Bazley's projection for a perturbed oscillator in three dimensions

(a) A particle in three dimensions has H = −∇² + V with V = V₀ + P, V₀ = 4r² and P = 2/(r² + 1)² (ħ²/2m = 1). E₀ is its lowest energy. Bound E₀ from below using only matrix elements of 1/P.
(b) As in (a), with P = 6/(r² + 1)².

Bounds are rounded outwards (lower ones down, upper ones up). Gaps and percentages come from the rounded numbers as printed.

(a) The ground state has no node, so work among radial states. Here ∇²ψ = ψ″ + 2ψ′/r, with weight r².

With V₀ alone the levels are eₙ = 2(4n + 3), so E₀ ≥ 6. As P > 0, Cauchy–Schwarz gives P ≥ Σ|φᵢ⟩(M⁻¹)ᵢⱼ⟨φⱼ| over the first few eigenfunctions, with Mᵢⱼ = (φᵢ, φⱼ/P). This leaves all other levels unmoved. Here 1/P = r⁴/2 + r² + 1/2. In units of ‖φ₀‖², integrals are averages over e^(−2r²), with ⟨rⁿ⁺²⟩/⟨rⁿ⟩ = (n + 3)/4.

Start with φ₀ = e^(−r²):
  M₀₀ = ⟨1/2 + r² + r⁴/2⟩ = 1/2 + 3/4 + 15/32 = 55/32
The lowest level moves to 6 + 32/55, which is under e₁ = 14 and so bounds E₀.

Add φ₁ = (1 − 4r²/3)e^(−r²), of energy 14 and squared norm 2/3:
  M₀₁ = ⟨1/2 + r²/3 − 5r⁴/6 − 2r⁶/3⟩ = 1/2 + 1/4 − 25/32 − 35/32 = −9/8
  M₁₁ = ⟨1/2 − r²/3 − 23r⁴/18 + 4r⁶/9 + 8r⁸/9⟩ = 1/2 − 1/4 − 115/96 + 35/48 + 105/32 = 49/16
On this span the operator is diag(e) + M⁻¹diag(‖φ‖²) = [[13850/2047, 384/2047], [576/2047, 87734/6141]]. Its characteristic equation 6141E² − 129284E + 593284 = 0 has no root below 6.758, which is under e₂ = 22 and so bounds E₀.

Upper bound. Take ψ = (1 + r²)φ with φ = e^(−11r²/8), where the prefactor cancels the denominator of P. Averaging over the normalized φ², ⟨rⁿ⁺²⟩/⟨rⁿ⟩ = 2(n + 3)/11, so ⟨r²⟩ = 6/11, ⟨r⁴⟩ = 60/121 and ⟨r⁶⟩ = 840/1331. Then
  norm = ⟨r⁴ + 2r² + 1⟩ = 60/121 + 12/11 + 1 = 313/121
  kinetic = ⟨121r⁶/16 + 33r⁴/8 + 9r²/16⟩ = 105/22 + 45/22 + 27/88 = 57/8
  potential = ⟨4r⁶ + 8r⁴ + 4r² + 2⟩ = 3360/1331 + 480/121 + 24/11 + 2 = 14206/1331
and E₀ ≤ (57/8 + 14206/1331)/(313/121) < 6.881.

So 6.758 ≤ E₀ ≤ 6.881, a gap of 15% of the shift that P causes (0.833). Numerically (uncertified) E₀ ≈ 6.8329. On the same scale the lower bounds 6.000, 6.581 and 6.758 miss it by 100%, 30% and 9.0%, and the upper by 5.8%.

(b) With V₀ alone the levels are eₙ = 2(4n + 3), so E₀ ≥ 6. Here 1/P = r⁴/6 + r²/3 + 1/6.

Start with φ₀ = e^(−r²):
  M₀₀ = ⟨1/6 + r²/3 + r⁴/6⟩ = 1/6 + 1/4 + 5/32 = 55/96
The lowest level moves to 6 + 96/55 = 426/55, which is under e₁ = 14 and so bounds E₀.

Add φ₁ = (1 − 4r²/3)e^(−r²), of energy 14 and squared norm 2/3:
  M₀₁ = ⟨1/6 + r²/9 − 5r⁴/18 − 2r⁶/9⟩ = 1/6 + 1/12 − 25/96 − 35/96 = −3/8
  M₁₁ = ⟨1/6 − r²/9 − 23r⁴/54 + 4r⁶/27 + 8r⁸/27⟩ = 1/6 − 1/12 − 115/288 + 35/144 + 35/32 = 49/48
On this span the operator is diag(e) + M⁻¹diag(‖φ‖²) = [[16986/2047, 1152/2047], [1728/2047, 30418/2047]]. Its characteristic equation 2047E² − 47404E + 251436 = 0 has no root below 8.22, which is under e₂ = 22 and so bounds E₀.

Upper bound. Take ψ = (1 + r²)φ with φ = e^(−5r²/4), where the prefactor cancels the denominator of P. Averaging over the normalized φ², ⟨rⁿ⁺²⟩/⟨rⁿ⟩ = (n + 3)/5, so ⟨r²⟩ = 3/5, ⟨r⁴⟩ = 3/5 and ⟨r⁶⟩ = 21/25. Then
  norm = ⟨r⁴ + 2r² + 1⟩ = 3/5 + 6/5 + 1 = 14/5
  kinetic = ⟨25r⁶/4 + 5r⁴/2 + r²/4⟩ = 21/4 + 3/2 + 3/20 = 69/10
  potential = ⟨4r⁶ + 8r⁴ + 4r² + 6⟩ = 84/25 + 24/5 + 12/5 + 6 = 414/25
and E₀ ≤ (69/10 + 414/25)/(14/5) = 1173/140 < 8.379.

So 8.220 ≤ E₀ ≤ 8.379, a gap of 6.7% of the shift that P causes (2.37). Numerically (uncertified) E₀ ≈ 8.3665. On the same scale the lower bounds 6.000, 7.745 and 8.220 miss it by 100%, 26% and 6.2%, and the upper by 0.53%.